Sturmian bounds for Li₂He₂H₄¹³⁺ as a piece of the face-centred cubic lattice

Nuclei 1–8, of charges 1, 2, 2, 1, 3, 3, 1, 1, are fixed at (0,2,0), (1,1,0), (1,1,2), (2,0,2), (2,2,0), (2,2,2), (2,3,1) and (3,2,1), in units of 0.8/√2. An electron in ℝ³, at distances r₁, …, r₈ from them, has H = −½Δ − 1/r₁ − 2/r₂ − 2/r₃ − 1/r₄ − 3/r₅ − 3/r₆ − 1/r₇ − 1/r₈ in atomic units. We enclose its ground energy E.

Bounds are rounded outwards (lower ones down, upper ones up), and the ratios Mv/v up for E's lower bound and down for its upper one. Gaps and percentages of −E come from the printed bounds.

The point group C₂ makes the sites within {1,4}, {2,3}, {5,6} and {7,8} equivalent. The table gives the distances Rᵢⱼ, the potential of the other charges Zⱼ, and ⟨H⟩ (rounded up) in each nucleus's own 1s orbital. Distances, overlaps and matrices are shown rounded, but used unrounded.
site | to 1 | to 2 | to 3 | to 4 | to 5 | to 6 | to 7 | to 8 | Σ Zⱼ/Rᵢⱼ | 1s energy
1 | 0 | 0.8 | 1.39 | 1.96 | 1.13 | 1.6 | 1.39 | 1.79 | 10.3 | −8.66
2 | 0.8 | 0 | 1.13 | 1.39 | 0.8 | 1.39 | 1.39 | 1.39 | 11.1 | −12.4
5 | 1.13 | 0.8 | 1.39 | 1.6 | 0 | 1.13 | 0.8 | 0.8 | 10.6 | −14.9
7 | 1.39 | 1.39 | 1.39 | 1.79 | 0.8 | 0.8 | 0 | 0.8 | 12.9 | −9.65
Site 5 gives E ≤ −14.9, and merging all 14 units of charge gives E ≥ −98.

In the inner product of −½Δ + k²/2, k/rᵢ = Σₙ Pᵢₙ/n, where Pᵢₙ projects on the n² Sturmians of shell n about site i (hydrogen orbitals, all with exponent k). So H ≥ −k²/2 exactly when K = Σ ZᵢPᵢₙ/n is at most k (Birman–Schwinger). Past shell N, replacing 1/n by 1/(N+1) raises K and gives a lower bound on E, while replacing it by 0 gives an upper bound. As Σₙ Pᵢₙ = 1, either leaves a finite matrix.

For N = 1, K ≤ 7 + ½Σ ZᵢPᵢ₁, and that sum's nonzero eigenvalues are those of Mᵢⱼ = S(Rᵢⱼ)Zⱼ, with the overlap S(R) = (1+kR)e^(−kR). For a positive v, the top one lies between the least and greatest (Mv)ᵢ/vᵢ (Collatz–Wielandt). At k = 8.6, S(0.8) = 0.0081, S(1.13) = 0.00064 and the rest are under 0.0005. With v = 1 the greatest ratio is 3.036. So K ≤ 7 + 3.036/2 ≤ 8.6, and E ≥ −36.98.
For the upper bound, K ≥ Σ ZᵢPᵢ₁. At k = 3.7, S(0.8) = 0.205, S(1.13) = 0.079, S(1.39) = 0.036, S(1.6) = 0.019, S(1.79) = 0.010 and S(1.96) = 0.0059. Here are M, with its columns summed over equivalent sites, and a v:
M | 1,4 | 2,3 | 5,6 | 7,8 | v | Mv/v
1 | 1.006 | 0.483 | 0.292 | 0.047 | 2 | 3.791
2 | 0.242 | 2.158 | 0.725 | 0.073 | 5 | 3.776
5 | 0.097 | 0.483 | 3.237 | 0.410 | 10 | 3.702
7 | 0.047 | 0.145 | 1.231 | 1.205 | 5 | 3.831
So K reaches 3.702 ≥ 3.7, and E ≤ −6.845.

More shells, with k tuned, give these bounds in interval arithmetic. Only functions invariant under C₂ are needed, as the ground state is positive.
N | functions | tail 14/(N+1) | lower | upper | gap/(−E) | time
1 | 4 | 7 | −36.2 | −6.8 | 182% | 40 ms
2 | 20 | 14/3 | −22.5 | −10.0 | 77% | 30 ms
3 | 56 | 7/2 | −18.1 | −13.1 | 31% | 30 ms
4 | 120 | 14/5 | −16.9 | −14.9 | 12% | 60 ms
6 | 364 | 2 | −16.40 | −16.01 | 2.4% | 0.2 s
8 | 816 | 14/9 | −16.32 | −16.15 | 1.0% | 0.9 s
10 | 1540 | 14/11 | −16.282 | −16.197 | 0.52% | 4.6 s
From N = 6 to 10 the gap falls like N^−3.0. The upper bound passes site 5's −14.9 by N = 6. An uncertified Ritz calculation in 416 Gaussians gives −16.250.

A cut only misprices the weight beyond it. Here, uncertified, are the N = 10 trial state's weights ⟨Pᵢₙ⟩ in percent, the Gaussians' ⟨1/rᵢ⟩ = −∂E/∂Zᵢ, and the same derivative of the N = 2 lower bound.
site | n=1 | 2 | 3 | 4 | 5 | 6 | n>6 | ⟨1/rᵢ⟩ | at N=2
1 | 0.4 | 3.6 | 14.9 | 29.4 | 27.6 | 12.6 | 11.5 | 0.821 | 2.14
2 | 4.8 | 14.7 | 28.0 | 27.2 | 13.9 | 5.2 | 6.2 | 1.14 | 2.18
5 | 28.1 | 24.2 | 20.5 | 15.1 | 7.2 | 1.9 | 3.0 | 1.89 | 4.27
7 | 6.0 | 24.6 | 38.6 | 21.4 | 4.9 | 1.9 | 2.6 | 1.33 | 2.20
So ⟨−½Δ⟩ ≈ −16.25 + 2×0.821 + 4×1.14 + 6×1.89 + 2×1.33 ≈ 4.0. Cutting only some sites from 8 shells to 2 drops the lower bound from −16.32 to −17.58 for {2,3} (7.8% of −E), −17.27 for {5,6} (5.9%), −17.20 for {1,4} (5.4%) and −16.63 for {7,8} (1.9%).

Taking one nucleus away, with the others fixed, releases its repulsion less the rise in E:
removed | N | new E | repulsion lost | net energy released
1 | 7 | [−15.53, −15.32] | [10.261, 10.262] | [9.29, 9.60]
2 | 7 | [−14.35, −14.13] | [22.195, 22.196] | [20.04, 20.35]
5 | 7 | [−12.85, −12.62] | [31.811, 31.812] | [28.14, 28.47]
7 | 7 | [−15.07, −14.83] | [12.917, 12.918] | [11.46, 11.80]
Losing nucleus 5 provably releases most among these.